Free energy of a mixed-spin Heisenberg cluster on a 3×3 grid with both diagonals

Quantum spins a, b, c, d, f, g, h, i of size 1/2 and e of size 3/2 have H = ΣJ S·S′ = 2 (a·b + a·d + b·c + b·d + b·f + c·f + d·g + d·h + f·h + f·i + g·h + h·i) + a·e + b·e + c·e + d·e + e·f + e·g + e·h + e·i. With ħ and Boltzmann's constant 1, bound F = −T ln Z at T = 2.

Bounds are rounded outwards (lower ones down, upper ones up), and the gaps between them come from the printed numbers.

There are 2⁸ × 4 = 1024 states. With X = S(S + 1) = 3/4 and 15/4, the means mₙ of Hⁿ over them are m₁ = 0, m₂ = ΣJ²XX′/3 = (12×4×(3/4)² + 8×(3/4)×(15/4))/3 = 33/2 and, with 16 triangles, m₃ = (2/3)ΣΠ(JX) − ΣJ³XX′/6 = (2/3)(4×27/8 + 12×135/32) − (153/2)/6 = 30. Exact integer traces give the next ones as 12783/16, 32745/8, 2071689/32, 33839463/64.

Adding angular momenta, 2 (a·b + a·d + b·d) ≥ −3/2, e·(a + b + c + d + f + g + h + i) ≥ −15/2, 2 (b·c + b·f + c·f) ≥ −3/2, 2 (d·g + d·h + g·h) ≥ −3/2 and 2 (f·h + f·i + h·i) ≥ −3/2, so H ≥ −27/2. Parallel spins give the ceiling 12.

Z/1024 is the mean over the spectrum of φ(x) = exp(−(1/2)x), whose derivatives alternate in sign. A Gauss, Radau or Lobatto rule replaces the spectrum by a few weighted nodes with the same first K moments. It fixes none, one or both of those two ends as nodes, and the others are the roots of an orthogonal polynomial. By Hermite's remainder it overestimates Z if it has a node at −27/2, and otherwise underestimates it.
K = 2: Radau gives (22/265) φ(−27/2) + (243/265) φ(11/9) ≈ 70.90 + 0.50, so F ≥ −22.400.
   Radau gives (96/107) φ(−11/8) + (11/107) φ(12) ≈ 1.7843 + 0.0003, so F ≤ −15.021.
K = 3: Lobatto gives 0.035812 φ(−27/2) + 0.8958 φ(−73/194) + 0.06838 φ(12) ≈ 30.59 + 1.08 + 0.0002, so F ≥ −20.774.
   Gauss, from the roots of 22x² − 40x − 363, gives 0.6092 φ((20 − √8386)/22) + 0.3908 φ((20 + √8386)/22) ≈ 3.099 + 0.031, so F ≤ −16.145.
K = 4: Radau, from the roots of 11164x² − 42961x − 156507, gives 0.011268 φ(−27/2) + 0.70226 φ(−2.2855) + 0.2865 φ(6.134) ≈ 9.624 + 2.202 + 0.013, so F ≥ −18.806.
   Radau, from the roots of 6200x² + 8872x − 74601, gives 0.4378 φ(−4.257) + 0.53226 φ(2.826) + 0.029956 φ(12) ≈ 3.679 + 0.130 + 7×10⁻⁵, so F ≤ −16.537.
K = 5: Lobatto, from the roots of x² − 0.14196x − 12.624, gives 0.004309 φ(−27/2) + 0.5281 φ(−3.483) + 0.4434 φ(3.625) + 0.02419 φ(12) ≈ 3.680 + 3.013 + 0.072 + 6×10⁻⁵, so F ≥ −17.687.
   Gauss, from the roots of x³ − 4.5442x² − 40.158x + 44.979, gives 0.3027 φ(−5.087) + 0.5886 φ(1.028) + 0.1087 φ(8.604) ≈ 3.852 + 0.352 + 0.001, so F ≤ −16.735.
K = 6: Radau, from the roots of x³ − 6.8427x² − 31.313x + 77.202, gives 0.0017779 φ(−27/2) + 0.39124 φ(−4.3690) + 0.5285 φ(1.897) + 0.07844 φ(9.315) ≈ 1.518 + 3.477 + 0.205 + 0.001, so F ≥ −17.161.
   Radau, from the roots of x³ + 0.871620x² − 32.4084x − 20.1861, gives 0.19628 φ(−5.8338) + 0.5561 φ(−0.6199) + 0.2309 φ(5.582) + 0.01675 φ(12) ≈ 3.628 + 0.758 + 0.014 + 4×10⁻⁵, so F ≤ −16.826.

Twenty traces took 0.5 s. Gaps are relative to −T ln 1024 − F, which is 3.00 at the last row's midpoint, and some odd K are skipped.
K | F ≥ | F ≤ | gap
6 | −17.161 | −16.826 | 11%
7 | −16.938 | −16.852 | 2.9%
8 | −16.890 | −16.864 | 0.87%
9 | −16.8714 | −16.8664 | 0.17%
10 | −16.8687 | −16.8673 | 0.047%
12 | −16.867562 | −16.867515 | 0.0016%
14 | −16.8675223 | −16.8675211 | 4.0×10⁻⁵%
For the lower bound at K = 6, the bond-by-bond floor −28 gives −20.925, and the floor −8.81 from a certified diagonalization gives −16.943.

The susceptibility has χT = tr M²e^(−H/T)/Z, with M = ΣSᶻ. The same rules bound that trace, on the spectrum weighted by M², and it is divided by the opposite bound on Z. The mean of M² over all states is ΣX/3 = 13/4, that of M²H is (2/9)ΣJXX′ = 8, and higher powers of H give 631/8, 2159/4, 358091/64, 1706861/32. With K = 12:
T | F ≥ | F ≤ | χT ≥ | χT ≤
8 | −56.405 | −56.404 | 2.429 | 2.430
4 | −29.484 | −29.483 | 1.886 | 1.887
2 | −16.868 | −16.867 | 1.260 | 1.261
1 | −11.54 | −11.50 | 0.68 | 0.74
1/2 | −11.11 | −9.51 | 0.01 | 22.13